The one-dimensional soft-Coulomb model of [H–He–H–H–H]³⁺

Three electrons on a continuous line repel by w(r) = 1/√(r² + 0.25), in atomic units. Fixed nuclei of charges 1, 2, 1, 1 and 1 at x = −4.25, −2.75, −1.25, 1.75 and 4.25 attract each with v(x) = −1/√((x + 4.25)² + 0.25) − 2/√((x + 2.75)² + 0.25) − 1/√((x + 1.25)² + 0.25) − 1/√((x − 1.75)² + 0.25) − 1/√((x − 4.25)² + 0.25). E is the lowest doublet, and E′ the lowest quartet. Nuclear repulsion is not included.

Bounds, including those on v, orbital energies and Onsager's cost, are rounded outwards (lower ones down, upper ones up). Gaps and the percentage recovered come from the printed numbers.

Cutting the line at ±9 with Neumann conditions can only lower E, and v ≥ −0.826 outside. With one, two or three electrons out there, their repulsion dropped and the rest bounded as below, the energy is at least −7.753 − 0.826 = −8.579, −4.475 − 2 × 0.826 = −6.127 or −3 × 0.826 = −2.478. So a lower bound for |x| < 9 holds on the whole line, up to −8.579.

At the nuclei, v(−4.25) = −2 − 2/√2.5 − 1/√9.25 − 1/√36.25 − 1/√72.5 = −3.877, v(−2.75) = −1/√2.5 − 4 − 1/√2.5 − 1/√20.5 − 1/√49.25 = −5.628, v(−1.25) = −1/√9.25 − 2/√2.5 − 2 − 1/√9.25 − 1/√30.5 = −4.104, v(1.75) = −1/√36.25 − 2/√20.5 − 1/√9.25 − 2 − 1/√6.5 = −3.329 and v(4.25) = −1/√72.5 − 2/√49.25 − 1/√30.5 − 1/√6.5 − 2 = −2.976. Inside the cuts, orbitals 1 to 5 have energies of at least −4.475, −3.316, −2.699, −2.545, −2.156. Dropping w gives E ≥ −2 × 4.475 − 3.316 = −12.266.

Onsager: w is positive definite, so the three electrons with countercharges 0.4, 1.1, 0.5, 0.4 and 0.2 at −4.25, −2.75, −1.25, 1.75 and 4.25 have energy ≥ 0, self-terms included. In place of their repulsion, v becomes −0.6/√((x + 4.25)² + 0.25) − 0.9/√((x + 2.75)² + 0.25) − 0.5/√((x + 1.25)² + 0.25) − 0.6/√((x − 1.75)² + 0.25) − 0.8/√((x − 4.25)² + 0.25), at a cost of ½(3 + 0.4² + 1.1² + 0.5² + 0.4² + 0.2²)w(0) + 0.99w(1.5) + 0.08w(2.5) + 0.4w(3) + 0.44w(4.5) + 0.1w(5.5) + 0.16w(6) + 0.22w(7) + 0.08w(8.5) ≤ 5.792. The new levels inside the cuts give E ≥ −2 × 2.126 − 1.581 − 5.792 = −11.625, recovering 27% of w's effect (about 2.36).

A preliminary trial state gives E ≤ −9.89. Bazley's inequality w ≥ P[P(w + c)⁻¹P]⁻¹P − c holds for any projection P and shift c > 0. If P keeps the orbital products with energy under the cutoff −9.89 + 3c, all others stay at or above −9.89, and a finite matrix gives the bound. Projected singly, the pairs in the orbitals (1,1,2), even or odd under exchange, would trade means for harmonic means:
pair | number | ⟨w⟩ | 1/⟨1/(w + 0.15)⟩ − 0.15
(1,1) even | 1 | 1.296 | 1.109
(1,2) odd | 1.5 | 0.879 − 0.196 ≈ 0.683 | 0.598
(1,2) even | 0.5 | 0.879 + 0.196 ≈ 1.075 | 0.871
First order is about −12.266 + 1.296 + 1.5 × 0.683 + 0.5 × 1.075 ≈ −9.408. The cutoff −9.44 keeps 23 doublets and gives −9.974. The best trial state's main configurations in the first eight orbitals have these uncertified weights.
orbitals | energy | in that matrix's lowest state | in the best trial state
(1,1,4) | −2 × 4.475 − 2.545 = −11.495 | 0.5682 | 0.5613
(1,1,3) | −2 × 4.475 − 2.699 = −11.649 | 0.3149 | 0.3049
(1,1,2) | −2 × 4.475 − 3.316 = −12.266 | 0.0612 | 0.0567
(1,1,5) | −2 × 4.475 − 2.156 = −11.106 | 0.0276 | 0.0243
(1,3,4) | −4.475 − 2.699 − 2.545 = −9.719 | 0.0180 | 0.0239
(2,2,4) | −2 × 3.316 − 2.545 = −9.177 | left out | 0.0073
(1,3,3) | −4.475 − 2 × 2.699 = −9.873 | 0.0032 | 0.0041
all others | – | 0.0069 | 0.0175

Rayleigh–Ritz with walls at ±9 gives upper bounds, and gaps are relative to w's effect, 2.36.
c | cutoff | Neumann states | lower | upper | gap | time
0.15 | −9.44 | 23 | −9.98 | −9.86 | 5.1% | 30 ms
0.5 | −8.39 | 57 | −9.938 | −9.894 | 1.9% | 40 ms
1 | −6.89 | 155 | −9.921 | −9.902 | 0.81% | 50 ms
2 | −3.89 | 672 | −9.9115 | −9.9062 | 0.22% | 0.21 s
At the fixed cutoff −6.89, c = 0.05 gives −9.940, c = 0.5 gives −9.927, c = 1 gives −9.921 and c = 1.1 gives only the omitted states' −6.89 − 3 × 1.1 = −10.19. Altogether −9.9115 ≤ E ≤ −9.9062.

The same method encloses the other state.
state | bound without w (inside the cuts) | main orbitals and weight | lower | upper | minus E
lowest quartet | −10.490 | (1,2,4), 57% | −9.26172 | −9.26098 | [0.64448, 0.65052]

Moving the five nuclei gives:
spacings | nuclear repulsion | that plus E | E′ − E
0.5, 0.5, 2, 1.5 | 9.7819 | [−3.8043, −3.8001] | [1.6987, 1.7052]
1, 1, 2.5, 2 | 6.4630 | [−4.9843, −4.9777] | [0.9884, 0.9963]
1.5, 1.5, 3, 2.5 | 4.77097 | [−5.1406, −5.1352] | [0.64448, 0.65052]
2, 2, 3.5, 3 | 3.7786 | [−5.0881, −5.0788] | [0.4916, 0.5022]
3, 3, 4.5, 4 | 2.6715 | [−5.003, −4.979] | [0.35440, 0.37798]
So along this path the total has a local minimum between (1, 1, 2.5, 2) and (2, 2, 3.5, 3).